Lower bounds from smaller clusters, for charges (−1, −1, −2, +4) of masses (1.5, 1.5, 1.5, 1)

Four point charges move in continuous three-dimensional space, with H = Σ pᵢ²/2mᵢ + Σᵢ<ⱼ qᵢqⱼ/rᵢⱼ and ħ = 1. Particles 1 to 4 have charges −1, −1, −2, +4 and masses 1.5, 1.5, 1.5, 1. E is the bottom of the spectrum, at zero total momentum, with identical particles symmetric in space. Labels such as 14 name groups of particles. Bound E by splitting H.

Bounds are rounded outwards (lower ones down, upper ones up), with each ν in the sums over pairs rounded down. Gaps, and percentages of them, come from the printed numbers.

If H is split into pieces, E is at least the sum of their ground energies. An attraction −g/r with kinetic energy νk²/2, where the momentum k is conjugate to the separation, has the ground energy −g²/(2ν). An isolated pair has ν = 1/mᵢ + 1/mⱼ:
attracting pairs | g | ν | energy alone
14, 24 | 4 | 5/3 | −4.8
34 | 8 | 5/3 | −19.2

Drop the repulsions (12, 13, 23) and divide each particle's kinetic energy equally among its attractions. Rounded down, the pairs get ν₁₄ = ν₂₄ = ν₃₄ = 1, so E ≥ −½[2 × 16/1 + 64/1] = −48.000. Better, particle 4 gives 0.08 to 14, 0.09 to 24 and 0.83 to 34. Then ν₁₄ = 0.7466; ν₂₄ = 0.7566; ν₃₄ = 1.496, and E ≥ −½[16/0.7466 + 16/0.7566 + 64/1.496] ≥ −42.680.

At zero total momentum p₁ can be eliminated, and any combination Σcₙpₙ with cⱼ − cᵢ = 1 (and c₁ = 0) is conjugate to the separation of i and j. A semidefinite program picks
k₁₄ = 0.73p₂ + 0.82p₃ + p₄, ν₁₄ = 1.251
k₂₄ = −0.73p₂ + 0.09p₃ + 0.27p₄, ν₂₄ = 1.251
k₃₄ = −0.55p₃ + 0.45p₄, ν₃₄ = 1.582
To three decimals, Σνk² is 1.333p₂² + 1.33p₃² + 1.663p₄² + 1.333p₂·p₃ + 1.333p₂·p₄ + 1.329p₃·p₄, and twice the kinetic energy is 1.333p₂² + 1.333p₃² + 1.667p₄² + 1.333p₂·p₃ + 1.333p₂·p₄ + 1.333p₃·p₄. Unrounded, the latter minus the former is positive semidefinite. So E ≥ −½[2 × 16/1.251 + 64/1.582] ≥ −33.018.

A triple can also keep part of a repulsion. Each takes a positive part of the kinetic form, which fixes its three ν (rounded here, with their shares of the isolated values; the rest of each is spent in triples that lack that pair). Its energy is at least inf (hφ)/φ for its Hamiltonian h and any φ > 0 (Barta). Here log φ is a polynomial of 255 terms in compactified distances, and Bernstein expansions verify the infimum. With optimized shares:
124: potential −1.36/r₁₄ − 1.36/r₂₄ + 1/r₁₂, with ν₁₄ = 0.6316 (38%), ν₂₄ = 0.6316 (38%), ν₁₂ = 0.4590 (34%). Its pair 14 alone would have −1.464, and the triple is above −1.8536.
134 (and likewise 234): potential −2.64/r₁₄ − 4/r₃₄ + 2/r₁₃, with ν₁₄ = 0.8836 (53%), ν₃₄ = 0.8310 (50%), ν₁₃ = 0.5117 (38%). Its pair 34 alone would have −9.627, and the triple is above −10.2214.
So E ≥ −1.8536 − 2 × 10.2214 ≥ −22.297.

From above, 200 correlated Gaussians give E ≤ −22.027, in ball arithmetic. Relative to that energy:
pieces | E ≥ | gap | seconds
pairs, equal shares | −48.000 | 118% | –
pairs, tuned shares | −42.680 | 94% | –
pairs, mixed momenta | −33.018 | 50% | 0.03
triples | −22.297 | 1.2% | 41
Thus −22.297 ≤ E ≤ −22.027, from the row for triples. Triples close 98% of the gap that pairs leave.

The rest is uncertified. The triples' own trial energies add up to −22.240, so up to about 21% of their gap comes from bounding them, and the rest from the splitting. With the repulsions dropped, the best triples would give about −32.5. In the Gaussian state the repulsion is 0.991 (12) and 5.92 (13, 23), or 63% of the pairs' gap of 10.991. Each triple's mean in that state exceeds its bound. The last column is the loss, relative to |E|, of the best splitting without that triple and its copies.
triple | mean | excess, over all copies | loss without it
124 | −1.7893 | 0.0643 | 5.3%
134 (×2) | −10.1192 | 0.2044 | 38%

The relaxations' optimal ⟨1/r⟩, beside the Gaussian state's:
pairs | coupling | pairs' optimum | triples' optimum | Gaussians
12 | +1 | dropped | 0.97 | 0.991
13, 23 | +2 | dropped | 1.5 | 1.48
14, 24 | −4 | 3.20 | 1.7 | 1.63
34 | −8 | 5.06 | 4.7 | 4.74